Moment bounds for a tetrahedron of two-orbital ions with six electrons

The cluster has eight orbitals and six electrons, with model parameters in eV:
- ions A, B, C and D: orbitals a and b at ε = 0; U = 4, J = 0.8
Each atom has Σ εᵢnᵢ + U Σ nᵢ↑nᵢ↓, plus Kanamori's (U − 5J/2)nᵢnⱼ − 2J Sᵢ·Sⱼ + J(c†ᵢ↑c†ᵢ↓cⱼ↓cⱼ↑ + h.c.) for each pair of its orbitals. The hopping −t Σσ (c†ᵢσ cⱼσ + h.c.) has t = 0.6 for A(a)–B(a), B(a)–C(a), C(a)–D(a), A(a)–D(a), A(a)–C(a) and B(a)–D(a); t = 0.15 for A(b)–B(b), B(b)–C(b), C(b)–D(b), A(b)–D(b), A(b)–C(b) and B(b)–D(b).

E(S) is this finite model's lowest energy with total spin S, measured from 3.2 eV, the rounded minimum without hopping. Do high-degree operators on single atoms or bilinears between atoms give the better lower bound?

Bounds are rounded outwards (lower ones down, upper ones up, after a tiny safety margin that can shift even round values). Gaps and percentages come from the printed numbers, and those marked ≤ are rounded up.

Writing n(s) for n electrons with spin s, the interacting atoms have these lowest energies at and near their fillings:
- A, B, C and D: 0(0) at 0; 1(1/2) at 0; 2(0) at 3.2; 2(1) at 1.6; 3(1/2) at 8

Without hopping, a lowest state has 1(1/2) on A, 1(1/2) on B, 2(1) on C and 2(1) on D, at 1.6 + 1.6. With it, numerical eigenvectors give E(0) ≤ −2.6510, E(1) ≤ −2.6028, E(2) ≤ −2.5014 and E(3) ≤ −1.1999. For certified lower bounds we minimize ⟨H⟩ over symmetric moments that make ⟨X†Y⟩ positive semidefinite for X and Y in one list for the whole cluster, in a state annihilated by Σnᵢ − 6, by the total Sᶻ − S and S⁺, and by operators that lead to an impossible sector. The list always has 1, c, c† and the bilinears within each atom.

One route adds the bilinears between atoms, which gives the D, Q and G conditions. The other makes each interacting atom's density matrix positive, and adds the spin-½ parts of its cubic operators c†cc and quintic ones c†c†ccc, with adjoints, in which just one orbital, a hopping one, appears an odd number of times. For example, with A's orbitals numbered in order, the commutator of c₁↑ with that atom's energy is 4n₁↓c₁↑ + 1.6n₂↑c₁↑ + 2.4n₂↓c₁↑ − 0.8S⁻₂c₁↓ + 0.8c†₁↓c₂↓c₂↑. Spin dressing adds Sᶻc↑ + S⁻c↓, with an ion's spin and another atom's hopping electron.

constraints | moments for each S | seconds | E(0) ≥ | E(1) ≥ | E(2) ≥ | gap/|E(0)|
atomic density matrices | 27, 51, 51 | 0.3 | −4.201 | −4.201 | −3.151 | 58%
those + cubic | 55, 107, 107 | 0.4 | −2.766 | −2.718 | −2.5500 | 4.3%
those + cubic + quintic | 115, 227, 227 | 0.8 | −2.7364 | −2.6885 | −2.5369 | 3.2%
DQG | 55, 116, 116 | 0.7 | −3.115 | −2.976 | −2.5394 | 18%
DQG + atomic density matrices | 58, 121, 121 | 0.7 | −3.045 | −2.924 | −2.5363 | 15%
both routes | 138, 281, 281 | 1.8 | −2.6814 | −2.6403 | −2.5016 | 1.1%
both + spin dressing | 172, 355, 355 | 3.5 | −2.6755 | −2.6320 | −2.5015 | 0.92%

For the singlet, which hopping takes down to −2.65 eV, DQG leaves 5.4 times the gap that the atomic route does. The trial states put the triplet 48.2 meV above the singlet, and the table proves at least 19 meV. These are some uncertified optimal moments for S = 0, each rounded on its own, where a hop is Σσ (c†c + h.c.).

mean of | first row | with cubic | DQG | last row | trial state, symmetrized
electrons in A(a) | 0.500 | 0.501 | 0.564 | 0.507 | 0.500
electrons in A(b) | 1.000 | 0.999 | 0.936 | 0.993 | 1.000
spin squared on A | 1.375 | 1.247 | 1.309 | 1.259 | 1.264
hop A(a)–B(a) | 1.000 | 0.853 | 0.790 | 0.851 | 0.858
hop A(b)–B(b) | 0.667 | 0.363 | 0.293 | 0.201 | 0.155
spin product of A and B | −0.458 | −0.416 | −0.436 | −0.420 | −0.421

Scaling every hopping changes the comparison as follows.

S | factor | E(S) ≤ | with cubic | gap | DQG | gap
0 | 0.25 | −0.5183 | −0.5336 | 3.0% | −1.093 | 111%
0 | 0.5 | −1.1511 | −1.1924 | 3.6% | −1.678 | 46%
0 | 2 | −6.1333 | −6.467 | 5.4% | −6.496 | 5.9%
0 | 4 | −13.7946 | −14.504 | 5.1% | −14.063 | 1.9%
1 | 0.25 | −0.5105 | −0.5299 | 3.8% | −1.043 | 104%
1 | 0.5 | −1.1293 | −1.1788 | 4.4% | −1.586 | 40%
1 | 2 | −6.0308 | −6.277 | 4.1% | −6.301 | 4.5%
1 | 4 | −13.5772 | −13.931 | 2.6% | −13.756 | 1.3%
2 | 0.25 | −0.4956 | −0.5122 | 3.3% | −0.940 | 90%
2 | 0.5 | −1.0854 | −1.1217 | 3.3% | −1.315 | 21%
2 | 2 | −5.78848 | −5.8268 | 0.66% | −5.78853 | ≤0.01%
2 | 4 | −12.80168 | −12.8246 | 0.18% | −12.80170 | ≤0.01%